Delsarte–Yudin bounds for 15 pure states on ℂP² with the long-range repulsion −√r

N = 15 pure states of a system with 3 levels act as classical particles. Unit vectors x and y have the distance r = √(1 − |⟨x,y⟩|²). The energy E sums −√r over all 105 pairs, and E₀ is its minimum.

Bounds are rounded outwards (lower ones down, upper ones up). Gaps come from the printed bounds, and shares of the gap are rounded so that they add up.

With t = |⟨x,y⟩|², a pair has f(t) = −(1 − t)^(1/4). The zonal polynomials of ℂP² are P₁ = (3t − 1)/2, P₂ = (10t² − 8t + 1)/3, P₃ = (35t³ − 45t² + 15t − 1)/4, P₄ = (126t⁴ − 224t³ + 126t² − 24t + 1)/5, … By the addition theorem, each structure factor S_k = 1 + (2/15) Σ_pairs P_k(t) is a sum of squares. For h = Σ c_k P_k,
E = 112.5 c₀ − 7.5 h(1) + Σ_pairs (f − h) + 7.5 Σ_(k≥1) c_k S_k,
so E₀ ≥ 112.5 c₀ − 7.5 h(1) if h ≤ f and c₁, c₂, … ≥ 0.

Where should h touch f? The uniform moments are ⟨t^j⟩ = 1/3, 1/6, 1/10, … If S₁ to S_m vanished, a particle's 14 partners would have Σ t^j = 15⟨t^j⟩ − 1 = 4, 3/2, 1/2, … up to j = m. Rule m, the Gauss or Radau quadrature for these sums, puts w partners at each root t of a polynomial. As f's derivatives are nonnegative, its Hermite interpolant there is an h ≤ f. Each has c_k ≥ 0, and proves E₀ ≥ 7.5 Σ w f. The last column is the rule's own 1 + Σ w P_(m+1)(t), which no real configuration can make negative. All entries are calculated from the unrounded t and w.
m | polynomial | t (w) | f(t) | lower bound | S_(m+1)
1 | 7t − 2 | 2/7 (14) | −0.9193 | −96.529 | −1.2
2 | t(8t − 3) | 0 (3.33), 3/8 (10.67) | −1.000, −0.8891 | −96.1312 | 0.55
At m = 3, 20t² − 4t − 1 has a root outside (0, 1). Rule 2 has S₄ = 2.5, S₅ = −0.073, S₆ = 1.2, S₇ = 1.0, S₈ = 1.4.

For an explicit h of degree 2, round the nodes to 0, 0.4, 0.4 (doubled where h is tangent). Calculated unrounded and shown to 6 decimals, f's divided differences are
order 0: −1, −0.880112, −0.880112
order 1: 0.299721, 0.366713
order 2: 0.167481
h = −1 + 0.299721t + 0.167481t(t − 0.4)
= −1 + 0.232728t + 0.167481t²
= −0.89451 + 0.244475 P₁ + 0.050244 P₂.
Here f − h = t(t − 0.4)² f⁽³⁾(ξ)/6 ≥ 0, h(1) = −0.59979 and E₀ ≥ −96.134.

Rule 2 violates S₅ ≥ 0. Linear programs go further, with h ≤ f proved in interval arithmetic.
degree | k > 2 held at S_k ≈ 0 | nearest shells t (w) with w ≥ 0.01, uncertified | lower bound | next S_k ≤ −0.002 (k ≤ 14) | seconds
5 | 5 | 0.004 (3.4), 0.376 (10.6) | −96.1298 | – | 0.04

The best of 1000 numerical descents has, numerically, 5 kinds of site (3 + 3 + 3 + 3 + 3), with t from 0.001 to 0.474. Its verified energy gives −96.1298 ≤ E₀ ≤ −96.0974. Random positions average −93.333, so the correlation energy (the amount that the upper bound saves) is 2.764. Relative to the correlation energy, the gap is 16% at degree 1, 1.2% at 2 and 1.2% at 5.

Of the remaining gap of 0.0324, Σ (f − h) supplies 48.6% (all shares are uncertified, and from unrounded values). Here the trial's pairs are assigned to the relaxed optimum's nearest shell in t:
r | partners, relaxed | partners, trial | share of gap
0.790 | 10.6 | 10 | 38.0%
0.998 | 3.40 | 4 | 10.6%
The S_k supply 51.4%. Forbidding P_k at degree 5 adds the last column to the relative gap. A 0 means zero within the solvers' tolerance.
k | c_k | relaxed S_k | trial S_k | share of gap | loss
1 | 0.241 | 0 | 3.8×10⁻⁵ | 0.2% | 266%
2 | 0.0475 | 0 | 0.019 | 21.4% | 14%
3 | 0 | 0.56 | 0.77 | 0% | 0
4 | 0 | 2.5 | 2.0 | 0% | 0
5 | 0.00257 | 0 | 0.50 | 29.8% | 0.050%

No slack term can exceed the gap, so a ground state has every r ≥ 0.47 (by interval bounds on the last f − h; the trial's least is 0.725) and S₁ ≤ 0.0324/(7.5c₁) ≤ 0.018.